A polyomino of 13 squares in the magnetic field B = 1.5

· · ■ · ·
■ ■ ■ · ·
■ ■ ■ ■ ■
■ ■ ■ ■ ·

These unit squares have the origin at the picture's lower left corner. Bound the lowest eigenvalue λ₁ of the continuum (−i∇ − A)², with curl A = B and hard walls.

Bounds, including that on |A|, are rounded outwards (lower ones down, upper ones up). Percentages come from the printed bounds.

The flux is 1.5×13/2π = 3.10 quanta. Take A = B(−0.6y + 1.1, 0.4x − 0.8).

hull corner | A/B | squared
(0, 3) | (−0.7, −0.8) | 1.13
(0, 0) | (1.1, −0.8) | 1.85
(4, 0) | (1.1, 0.8) | 1.85
(5, 1) | (0.5, 1.2) | 1.69
(5, 2) | (−0.1, 1.2) | 1.45
(3, 4) | (−1.3, 0.4) | 1.85
(2, 4) | (−1.3, 0) | 1.69

So |A| ≤ 1.37B, and by the triangle inequality no √λₙ moves faster than 1.37 per unit of B. If the bound so carried for level n exceeds Ritz value n − 1, Lehmann–Goerisch restores tight lower bounds below n. Each step thus spends at least one level. At B = 0, where Lehmann–Goerisch starts the chain from Liu's bound on a higher level, 1.9202 ≤ λ₁ ≤ 1.9204. Each row carries one bound to the next field, checks it against the Ritz value below it, and encloses λ₁ there.

at the old B | new B | carried bound | Ritz | λ₁
λ₂₂ ≥ 28.35 | 0.12 | (√28.35 − 0.1644)² ≥ 26.62 | λ₂₁ ≤ 26.39 | 1.922 to 1.923
λ₂₁ ≥ 26.17 | 0.16 | (√26.17 − 0.0548)² ≥ 25.61 | λ₂₀ ≤ 25.51 | 1.924 to 1.925
λ₂₀ ≥ 25.25 | 0.18 | (√25.25 − 0.0274)² ≥ 24.97 | λ₁₉ ≤ 24.70 | 1.925 to 1.926
λ₁₉ ≥ 24.55 | 0.25 | (√24.55 − 0.0959)² ≥ 23.60 | λ₁₈ ≤ 23.34 | 1.930 to 1.931
λ₁₈ ≥ 23.19 | 0.39 | (√23.19 − 0.1918)² ≥ 21.37 | λ₁₇ ≤ 21.29 | 1.945 to 1.946
λ₁₆ ≥ 20.91 | 0.53 | (√20.91 − 0.1918)² ≥ 19.19 | λ₁₅ ≤ 19.08 | 1.966 to 1.967
λ₁₄ ≥ 18.71 | 0.6 | (√18.71 − 0.0959)² ≥ 17.88 | λ₁₃ ≤ 17.82 | 1.978 to 1.980
λ₁₃ ≥ 17.70 | 0.75 | (√17.70 − 0.2055)² ≥ 16.01 | λ₁₂ ≤ 15.85 | 2.011 to 2.012
λ₁₂ ≥ 15.80 | 0.8 | (√15.80 − 0.0685)² ≥ 15.26 | λ₁₁ ≤ 15.11 | 2.024 to 2.025
λ₁₁ ≥ 15.06 | 0.89 | (√15.06 − 0.1233)² ≥ 14.11 | λ₁₀ ≤ 13.98 | 2.048 to 2.049
λ₁₀ ≥ 13.94 | 1.01 | (√13.94 − 0.1644)² ≥ 12.73 | λ₉ ≤ 12.68 | 2.085 to 2.086
λ₉ ≥ 12.61 | 1.13 | (√12.61 − 0.1644)² ≥ 11.46 | λ₈ ≤ 11.37 | 2.126 to 2.127
λ₈ ≥ 11.30 | 1.16 | (√11.30 − 0.0411)² ≥ 11.02 | λ₇ ≤ 10.93 | 2.137 to 2.138
λ₇ ≥ 10.83 | 1.24 | (√10.83 − 0.1096)² ≥ 10.12 | λ₆ ≤ 10.03 | 2.167 to 2.168
λ₆ ≥ 9.957 | 1.5 | (√9.957 − 0.3562)² ≥ 7.835 | λ₅ ≤ 7.738 | 2.27858 to 2.27871

After 15 steps with 1476 quintic functions (5.1 s), 2.27858 ≤ λ₁ ≤ 2.27871, a width of 0.036% of the magnetic shift, which is about 2.27871 − 1.9202 = 0.35851. Also 3.703 ≤ λ₂ ≤ 3.705 and 5.435 ≤ λ₃ ≤ 5.437. The Landau bound λ₁ ≥ B reaches 66% of λ₁, and the diamagnetic bound, which is the field-free 1.9202, reaches 84%. Uncertified, the field-free state has the position covariance C ≈ [0.440, −0.045; −0.045, 0.297], so its shift B² det C/tr C ≈ 0.393 in the best linear gauge is 1.10 times the true one.